Dicke model of 4 + 5 qubits with a diamagnetic term and a direct dipole coupling

Qubits with Pauli matrices X, Y, Z form groups of N = 4 and 5, and Σₛ sums over group s. They couple to an untruncated mode through q = a + a† and yₛ = ΣₛXᵢ/√Nₛ. In units of a's quantum,
H = a†a + 0.125Σ₁Zᵢ + 0.5Σ₂Zᵢ + 0.1q² + 0.4qy₁ + 0.3qy₂ + 0.1y₁y₂.
Enclose the ground energy E over all spin sectors, and ⟨q²⟩.

Bounds are rounded outwards (lower ones down, upper ones up), and product states' energies are rounded up. Gaps come from the printed numbers.

With |A|² = A†A, a†a = |a − a†|²/4 + q²/4 − 1/2, so the commuting coordinates x = (q, y₁, y₂) have the potential xᵀKx/4, with K = [1.4, 0.8, 0.6; 0.8, 0, 0.2; 0.6, 0.2, 0]. The qubits' splittings are Δ = 0.25, 1. If each group were an oscillator (Holstein–Primakoff), the squared frequencies would be the eigenvalues of diag(1, 0.25, 1)(K + diag(0, 0.25, 1)), so z³ − 2.4625z² + 1.02z + 0.061 = 0 and z ≈ −0.0529, 0.603, 1.91. A negative root means that ⟨X⟩ = 0 is unstable at large N, so there is no estimate. A product state with ⟨X⟩ = 0.856, 0.145, and each mode in its best Gaussian state, gives E ≤ −3.0218. Ritz's method on 930 permutation-symmetric states about ⟨X⟩ = 0 gives E ≤ −3.1178, a gain of C ≈ 0.0960.

From below, subtract |A|²/4 for one operator A on each mode and each qubit, as if the ground state were a Gaussian in x.
For a: A = (a − a†) + 1.131q + 0.662y₁ + 0.288y₂. Its commutator leaves (1.131 − 1)/2 = 0.0655.
For a qubit of group 1: A = −icY + 0.705(X − y₁/√4) + (0.203q + 0.241y₁ + 0.003y₂)/√4. Its own X has the weight 0.705 + (0.241 − 0.705)/4 = 0.589, so c = 0.25/0.589 ≈ 0.42445 makes the commutator supply 0.125Z. In the sum over the group, Σ(X − y/√N)² = N − y² and its cross terms cancel, so the group costs 4(c² + 0.705²)/4 ≤ 0.6772.
For a qubit of group 2: A = −icY + 1.017(X − y₂/√5) + (0.281q + 0.009y₁ + 0.975y₂)/√5. Its own X has the weight 1.017 + (0.975 − 1.017)/5 = 1.0086, so c = 1/1.0086 ≈ 0.99147, and the cost is 5(c² + 1.017²)/4 ≤ 2.5217.
Let W's rows be the linear forms in x that end each A. What is left of K is
K + diag(0, 0.705², 1.017²) − WᵀW = [0.000669, −0.000174, −0.000312; −0.000174, 0.000619, −0.000154; −0.000312, −0.000154, 0.000711].
That is positive semidefinite, with the nonzero pivots 6.7e-4, 5.7e-4, 4.7e-4, so E ≥ 0.0655 − 0.6772 − 2.5217 = −3.1334.

With more digits, and with parts of W left out:
restriction | lower bound | gap/C | time
no x in the mode's A (adiabatic) | −3.616 | 5.2 | 20 ms
W diagonal | −3.770 | 6.8 | 20 ms
no q in the qubits' A | −3.173 | 0.58 | 20 ms
no y in the mode's A | −3.474 | 3.7 | 20 ms
no restriction | −3.1322 | 0.15 | 20 ms

Re-optimized squares give H + 0.05q² ≥ −3.0448 and H − 0.05q² ≥ −3.2532. Subtracting E ≤ −3.1178 and dividing shows 1.46 ≤ ⟨q²⟩ ≤ 2.708 in the ground state, where a's vacuum has 1.

With one thing changed, and C taken afresh in each row:
change | product state's ⟨X⟩ | its energy | oscillator estimate | E | gap/C
mode–qubit couplings × 0.25 | 0, 0 | −2.908392 | −2.924072 | [−2.923772, −2.923738] | 0.0022
× 0.5 | 0, 0 | −2.90839 | −2.94944 | [−2.94751, −2.94734] | 0.0044
× 0.75 | 0.235, −0.002 | −2.9085 | unstable | [−2.9998, −2.9982] | 0.018
× 1.5 | 0.985, 0.664 | −4.016 | unstable | [−4.105, −4.064] | 0.85
× 2 | 0.997, 0.891 | −6.247 | unstable | [−6.310, −6.268] | 2.0
each N × 4 | 0.856, 0.145 | −12.362 | unstable | [−12.465, −12.426] | 0.61
each N × 20 | 0.856, 0.145 | −62.177 | unstable | [−62.277, −62.238] | 0.64